Diffusion coefficient of an exclusion process with neighbour-dependent hopping

Each site of an infinite chain is empty (0) or holds a particle (1). Strings of adjacent sites change at these rates:
0100 ⇌ 0010: 2 both ways
0101 ⇌ 0011: 1 both ways
1100 ⇌ 1010: 1 both ways
1101 ⇌ 1011: 1 both ways
In equilibrium the sites are independent, and 0, 1 have probabilities 1/4, 3/4. Particles are conserved, so there is no gap: if nothing else is conserved, hydrodynamics predicts that a wave of small wave number k relaxes at the rate Dk². Bound the Green–Kubo coefficient D.

Bounds are rounded outwards (lower ones down, upper ones up). Percentages come from the printed bounds, and the one after “at least” is rounded down.

The density is 3/4, and the particle number's variance per site is χ = 3/16. By the Varadhan–Spohn formula, Dχ is the infimum of ΣPc(d + δG)². The sum is over the forward moves, of probability P, rate c and particle displacement d, and δG is the change in any weighted count G of local patterns. G = 0 gives Dχ ≤ (3/256)(2) + (9/256) + (9/256) + (27/256) = 51/256, so D ≤ 17/16.

Upper bounds. Let N count a pattern, with * for any site. Scaling one count optimally removes b²/A, where b = ΣPc·d·δG and A = ΣPc·δG². For G = N(1*11) − N(11*1), the flux Pc, in units of 1/65536, splits by (d, δG) as (1, −1): 1890, (1, 0): 8925, (1, 1): 1728, (1, 2): 513. The distinct gains from a pattern of up to 4 sites that contains no 0, alone or less its mirror image:
G | b | A | D ≤
N(1*11) | 27/4096 | 297/4096 | 1.060
N(1*11) − N(11*1) | 27/2048 | 0.08652 | 1.052

Lower bounds. Take other reversible rates a, of either sign, on the same moves, such that forward minus backward rates in a window equal h(window less its last site) − h(window less its first). Then ΣPa·δG = 0 for every G, and Cauchy–Schwarz gives Dχ ≥ (ΣPad)²/Σ(Pa²/c).
With each rule padded to 4 sites, take a = 7 for 0100→0010, 6 for 0101→0011, 6 for 1100→1010, 5 for 1101→1011. Then h = 7[*1*] − [*11] + [1*1] − [11*], where brackets test a pattern. So Dχ ≥ (33/32)²/(2793/512), and D ≥ 968/931.
With each rule padded to 6 sites, take a = 7 for 001000→000100, 6 for 001001→000101, 6 for 101000→100100, 5 for 101001→100101, 5 for 001010→000110, 5 for 001011→000111, 4 for 101010→100110, 4 for 101011→100111, 5 for 011000→010100, 4 for 011001→010101, 5 for 111000→110100, 4 for 111001→110101, 4 for 011010→010110, 4 for 011011→010111, 4 for 111010→110110, 4 for 111011→110111. Then h = 7[**1**] − [**1*1] − 2[**11*] + [**111] + [*1**1] + [*1*1*] − [*1*11] − 2[*11**] + [*111*] + [1**1*] − [1*1**] − [11*1*] + [111**]. So Dχ ≥ (201/256)²/(12903/4096), and D ≥ 1.043.

Optimizing over all patterns, or all such rates, within a window:
sites | independent choices of a | D ≥ | D ≤ | seconds
2 | – | – | 1.063 | <0.01
3 | – | – | 1.063 | <0.01
4 | 2 | 1.0399 | 1.0518 | <0.01
5 | – | – | 1.05116 | 0.01
6 | 4 | 1.0458 | 1.05100 | 0.03
7 | – | – | 1.05097 | 0.2
8 | 10 | 1.05037 | 1.05096 | 0.8
10 | 32 | 1.05078 | – | 2

So 1.05078 ≤ D ≤ 1.05096, a width of 0.017% of the upper bound. The uncorrelated estimate G = 0 is too high by at least 1.0%. With the same rates at other densities (a on 8 sites, G on 7):
density | bound from G = 0 | D ≥ | D ≤
1/4 | 1.563 | 1.548 | 1.550
1/2 | 1.250 | 1.226 | 1.228
9/10 | 1.010 | 1.007 | 1.008
27/28 | 1.002 | 1.000 | 1.001